Free energy of the Ising ferromagnet on the fluorite net with two types of bond

The infinite fluorite net has sites A, B and C in each cell (x,y,z). With a bare letter meaning cell 0, the bonds of type 1 are the translates of A–B, A–B(−1,0,0), B–C and B–C(−1,0,0); those of type 2 are the translates of A–B(0,−1,0), A–B(0,0,−1), B–C(0,−1,0) and B–C(0,0,−1). Each site has a spin + or −, and δᵢⱼ is 1 for equal spins and 0 otherwise. The Boltzmann weight has a factor (4/3)^δᵢⱼ for each bond of type 1 and (5/4)^δᵢⱼ for each bond of type 2. Up to a shift of the energy's zero, that is H = −ΣJσᵢσⱼ with βJ₁ = 0.144 and βJ₂ = 0.112. Z sums these weights on a box of N sites with free boundaries. Bound p = lim (ln Z)/N, which is −βf per site.

Bounds are rounded outwards (lower ones down, upper ones up). Gaps and percentages come from the printed numbers.

The best product state found is uniform. By Gibbs–Bogoliubov, p is at least any state's entropy plus its mean log weight, here ln 2 + (2/3) ln(4/3) + (2/3) ln(5/4), so p ≥ 1.0336.

Order the sites by z, then y, then x, then letter, and write the weight as a product of one factor W per site, which depends on that site and on a few earlier ones, its shield. Summing over the last site turns its W into a number R(shield), and so on backwards, so each site multiplies Z by between min R and max R. Moving a positive factor from some sites in one W to their translates in another leaves p unchanged, and can make R more even. Each site is numbered 0, and its shield 1, 2, … is the first k of its list, but always includes those before the semicolon, with which it interacts.
A: B(−1,0,0), B(0,−1,0), B(0,0,−1); C(−1,0,0), C(0,−1,0), C(0,0,−1), B(1,−1,0), B(1,0,−1), B(0,1,−1), C(1,−1,0), C(1,0,−1), C(0,1,−1)
B: A, C(−1,0,0), C(0,−1,0), C(0,0,−1); B(1,−1,0), B(1,0,−1), B(0,1,−1), C(1,−1,0), C(1,0,−1), C(0,1,−1), C(−1,1,−1), B(1,1,−1)
C: B; C(1,−1,0), C(1,0,−1), C(0,1,−1), B(1,1,−1), B(2,−1,0), B(1,−1,0), B(2,0,−1), B(1,0,−1), B(0,1,−1), B(0,2,−1), C(−1,0,0)
Shield states are listed up to reversing all spins.

With nothing moved, only the sites that interact with site 0 matter.
A: W = (4/3)^δ₀₁ · (5/4)^(δ₀₂ + δ₀₃), so R(+++) = 25/12 + 1 = 37/12, R(++−) = R(+−+) = 5/3 + 5/4 = 35/12, R(+−−) = 4/3 + 25/16 = 139/48.
B: W = (4/3)^(δ₀₁ + δ₀₂) · (5/4)^(δ₀₃ + δ₀₄), so R(++++) = 25/9 + 1 = 34/9, R(+++−) = R(++−+) = 20/9 + 5/4 = 125/36, R(++−−) = 16/9 + 25/16 = 481/144, R(+−++) = R(+−−−) = 25/12 + 4/3 = 41/12, R(+−+−) = R(+−−+) = 2×5/3 = 10/3.
C: W = (4/3)^δ₀₁, and R = 4/3 + 1 = 7/3 always.
Hence 139/48 × 10/3 × 7/3 ≤ e^(3p) ≤ 37/12 × 34/9 × 7/3, and 1.038 ≤ p ≤ 1.101.

At k = 3, move factors from 2,3 of B to 0,2 of C and 2,4 of B to 0,3 of C.
A: W = (4/3)^δ₀₁ · (5/4)^(δ₀₂ + δ₀₃), so R(+++) = 25/12 + 1 = 37/12, R(++−) = R(+−+) = 5/3 + 5/4 = 35/12, R(+−−) = 4/3 + 25/16 = 139/48.
B: W = (4/3)^(δ₀₁ + δ₀₂) · (5/4)^(δ₀₃ + δ₀₄) · (22/23)^(δ₂₃ + δ₂₄), so R(++++) = 2.541 + 0.915 = 3.456, R(+++−) = R(++−+) = 2.1256 + 1.1957 ≈ 3.321, R(++−−) = 1.7778 + 1.5625 ≈ 3.340, R(+−++) = 2.0833 + 1.3333 ≈ 3.417, R(+−+−) = R(+−−+) = 2×1.594 = 3.188, R(+−−−) = 1.220 + 1.906 = 3.126.
C: W = (4/3)^δ₀₁ · (23/22)^(δ₀₂ + δ₀₃), so R(+++) = 1.457 + 1 = 2.457, R(++−) = R(+−+) = 1.394 + 1.045 = 2.439, R(+−−) = 1.333 + 1.093 = 2.426.
Hence, rounding outwards, 139/48 × 3.126 × 2.426 ≤ e^(3p) ≤ 37/12 × 3.457 × 2.458, and 1.029 ≤ p ≤ 1.089.

At k = 5, move factors from 1,2 of B to 0,4 of A; 1,3 of B to 0,5 of A; 2,3 of B to 0,2 of C; 2,4 of B to 0,3 of C and 3,4 of B to 0,4 of C.
A: W = (4/3)^δ₀₁ · (5/4)^(δ₀₂ + δ₀₃) · (24/23)^δ₀₄ · (31/30)^δ₀₅, so R(+++++) = 2.246 + 1 = 3.246, R(++++−) = 3.207, R(+++−+) = 3.196, R(+++−−) = 3.162, R(++−++) = R(+−+++) = 3.047, R(++−+−) = R(+−++−) = 3.031, R(++−−+) = R(+−+−+) = 3.027, R(++−−−) = R(+−+−−) = 3.014, R(+−−++) = 1.4377 + 1.5625 ≈ 3.000, R(+−−+−) = 3.006, R(+−−−+) = 3.008, R(+−−−−) = 3.018.
B: W = (4/3)^(δ₀₁ + δ₀₂) · (5/4)^(δ₀₃ + δ₀₄) · (23/24)^δ₁₂ · (30/31)^(δ₁₃ + δ₂₄) · (28/29)^δ₂₃ · (39/40)^δ₃₄, so R(+++++) = R(++++−) = 3.192, R(+++−+) = R(+++−−) = 1.990 + 1.119 = 3.109, R(++−++) = R(++−+−) = 3.220, R(++−−+) = R(++−−−) = 3.121, R(+−+++) = R(+−++−) = 1.966 + 1.258 = 3.224, R(+−+−+) = R(+−+−−) = 3.122, R(+−−++) = R(+−−+−) = 3.218, R(+−−−+) = R(+−−−−) = 3.113.
C: W = (4/3)^δ₀₁ · (29/28)^δ₀₂ · (31/30)^δ₀₃ · (40/39)^δ₀₄, so R(+++++) = R(++++−) = 1.464 + 1 = 2.464, R(+++−+) = R(+++−−) = 2.453, R(++−++) = R(++−+−) = 2.450, R(++−−+) = R(++−−−) = 2.441, R(+−+++) = R(+−++−) = 2.449, R(+−+−+) = R(+−+−−) = 2.440, R(+−−++) = R(+−−+−) = 2.438, R(+−−−+) = R(+−−−−) = 1.333 + 1.098 = 2.431.
Hence, rounding outwards, 3.000 × 3.109 × 2.431 ≤ e^(3p) ≤ 3.247 × 3.224 × 2.464, and 1.040 ≤ p ≤ 1.084.

Next, arbitrary moved factors are optimized for each side separately, the lower one by a local search. The upper bound is then the Markov entropy decomposition, which replaces the entropy per site by that of a site given its shield. Gaps are relative to Δ = p − 1.0337, the gain over uniformly random states, which is 0.0227 at the midpoint of the best bounds.
k | shield states | p ≥ | p ≤ | gap/Δ | time
1 | 13 | 1.038 | 1.101 | 278% | 0.05 s
2 | 14 | 1.038 | 1.090 | 229% | 0.06 s
3 | 16 | 1.038 | 1.087 | 216% | 0.05 s
4 | 24 | 1.042 | 1.079 | 163% | 0.06 s
6 | 96 | 1.050 | 1.065 | 66% | 0.09 s
8 | 384 | 1.0527 | 1.0604 | 34% | 0.2 s
10 | 1,536 | 1.0546 | 1.0584 | 17% | 0.9 s
12 | 6,144 | 1.0552 | 1.0576 | 11% | 7 s

Adding C(−1,0,0) for A and C(0,1,−1) for C at k = 4 divides the gap by 1.3, while adding C(1,0,−1) for C at k = 3 removes 5.8% of it. The Bethe approximation, 1.0557, is not excluded by the bounds. At k = 8, the upper bound is 1.101 with nothing moved, no better with one-site factors, 1.0606 with pairs, no better with triples and 1.0604 with four-site factors, as with all factors.

The local distribution that attains the k = 12 upper bound has, uncertified, ⟨δᵢⱼ⟩ = 0.582 on type 1 and ⟨δᵢⱼ⟩ = 0.567 on type 2, against 0.500 and 0.500 in the product state. With the weight (5/4)^(δᵢⱼ) changed to w^(δᵢⱼ), w = 25/22 gives p ≤ 0.9874 and w = 11/8 gives p ≤ 1.1318. As p is convex in ln w, with slope (4/3)⟨δᵢⱼ⟩ on type 2, chords to p ≥ 1.0552 prove 0.533 ≤ ⟨δᵢⱼ⟩ ≤ 0.603, averaged over bonds of type 2.